Stark shift of 2-methylenethietane at 60 kV/cm

Treat 2-methylenethietane (SMILES C=C1CCS1) as a rigid rotor with principal axes a, b and c, ignoring nuclear spin. Its calculated dipole (B3LYP/def2-SVPD) is 0.43 D along the a axis and 1.83 D along the b axis. With no angular momentum about the field, a state is a function of the field's direction n = (x, y, z) in the frame (a, b, c). In GHz, with its rounded rotational constants, a coupling of 0.5034 per D·kV/cm and L = −i n×∇ on the unit sphere,

H = 6.73 L_x² + 4.12 L_y² + 2.64 L_z² − 13x − 55.3y.

Bound its lowest eigenvalue E, and how well 60 kV/cm orients the dipole. All claims are about this model, not about experiment.

Bounds, including derived ones and any figure marked "at least", are rounded outwards (lower ones down, upper ones up), and the field term's minimum is rounded down. Gaps and percentages come from the printed bounds.

The field term alone gives E ≥ −56.8075. To use the kinetic energy, take Barta's bound E ≥ min Hψ/ψ with ψ = exp(k·n). The linear part of this local energy is (6.76k_x − 13)x + (9.37k_y − 55.3)y, when k_z = 0, and the rest is −6.73(n×k)_x² − 4.12(n×k)_y² − 2.64(n×k)_z². Cancelling the linear part, with k ≈ (1.92, 5.9, 0), proves E ≥ −250, worse than before. The better choice k = (0.5, 1.8, 0) has

Hψ/ψ ≈ −9.62x − 38.434y − 8.554x² + 4.752xy − 0.66y² − 22.835z².

Add 22.84(x² + y² + z² − 1), which is zero, and complete the squares:

14.29(x + 0.1663y − 0.3367)² + 21.78(y − 0.8454)² + 0.0048z² − 40.029.

Done in exact fractions, this gives E ≥ −40.03.

From above, k = (0.6, 2.4, 0) has |⟨n⟩| = coth 2|k| − 1/(2|k|) = 0.797988, with |k| = 2.47386, and energy (0.797988/2.47386)(3.38·0.6² + 4.685·2.4² − 13·0.6 − 55.3·2.4). Hence E ≤ −36.23.

For a convergent ladder, keep the spherical harmonics up to J, and within the rest replace the field term by its minimum, about −56.8075. That lowers H and leaves only shell J + 1 coupled; higher shells lie above 2.64(J + 2)(J + 3) − 56.8075. At J = 0 the coupled levels solve E = −13²/[3(−50.05 − E)] − 55.3²/[3(−47.44 − E)], the rest of shell 1 lies at −45.96, and the bound is the least of all these.

J | lower | Ritz (upper) | gap/|E| | time
0 | −65 | 0 | 178% | 5 ms
1 | −53 | −28 | 68% | 8 ms
2 | −40.2 | −35.1 | 14% | 6 ms
3 | −36.72 | −36.39 | 0.90% | 6 ms
4 | −36.534 | −36.518 | 0.044% | 20 ms
5 | −36.52711 | −36.52666 | 0.0012% | 8 ms
6 | −36.526961 | −36.526951 | 2.7×10⁻⁵% | 10 ms
7 | −36.526959 | −36.526958 | 2.7×10⁻⁶% | 20 ms

So the exponentials miss E by 9.6% from below and 0.81% from above, and the ladder passes them at J = 3 and J = 3. Second-order perturbation theory, −(13²/6.76 + 55.3²/9.37)/3 = −117.1, is too low by at least 80. Harmonic libration about the field, with quanta 17.32 and 27.37, gives half their sum less 56.8075, or −34.46, too high by at least 2.0. Taken alone, the dipole along a gives [−5.4365, −5.4364] and the dipole along b gives [−35.189, −35.188]; their sum is too low by at least 4.0.

E is concave in the field, and its slope against the relative field is −√(13² + 55.3²)⟨cos⟩, for the angle between dipole and field. At 59.4 and 60.6 kV/cm it is at least −36.07165 and −36.98285, against at most −36.52695 midway. So (−36.07165 + 36.52695)/0.01 ≤ √(13² + 55.3²)⟨cos⟩ ≤ (−36.52695 + 36.98285)/0.01, and for 2-methylenethietane ⟨cos⟩ lies in [0.8014, 0.8026]. The last Ritz state has ⟨n⟩ = (0.203, 0.776, 0), uncertified, for a dipole along (0.229, 0.973, 0). The next eigenvalue of this H, 6.76 above E without a field, lies in [−18.53450, −18.53449] by the last row's matrices, which is 17.9924 to 17.9925 above it.

Gaps and ratios use the printed bounds unless stated. Intermediate decimals and uncertified values are each rounded from full precision. The comparisons with E use the table's best bounds, which are tighter than the worked exponentials'.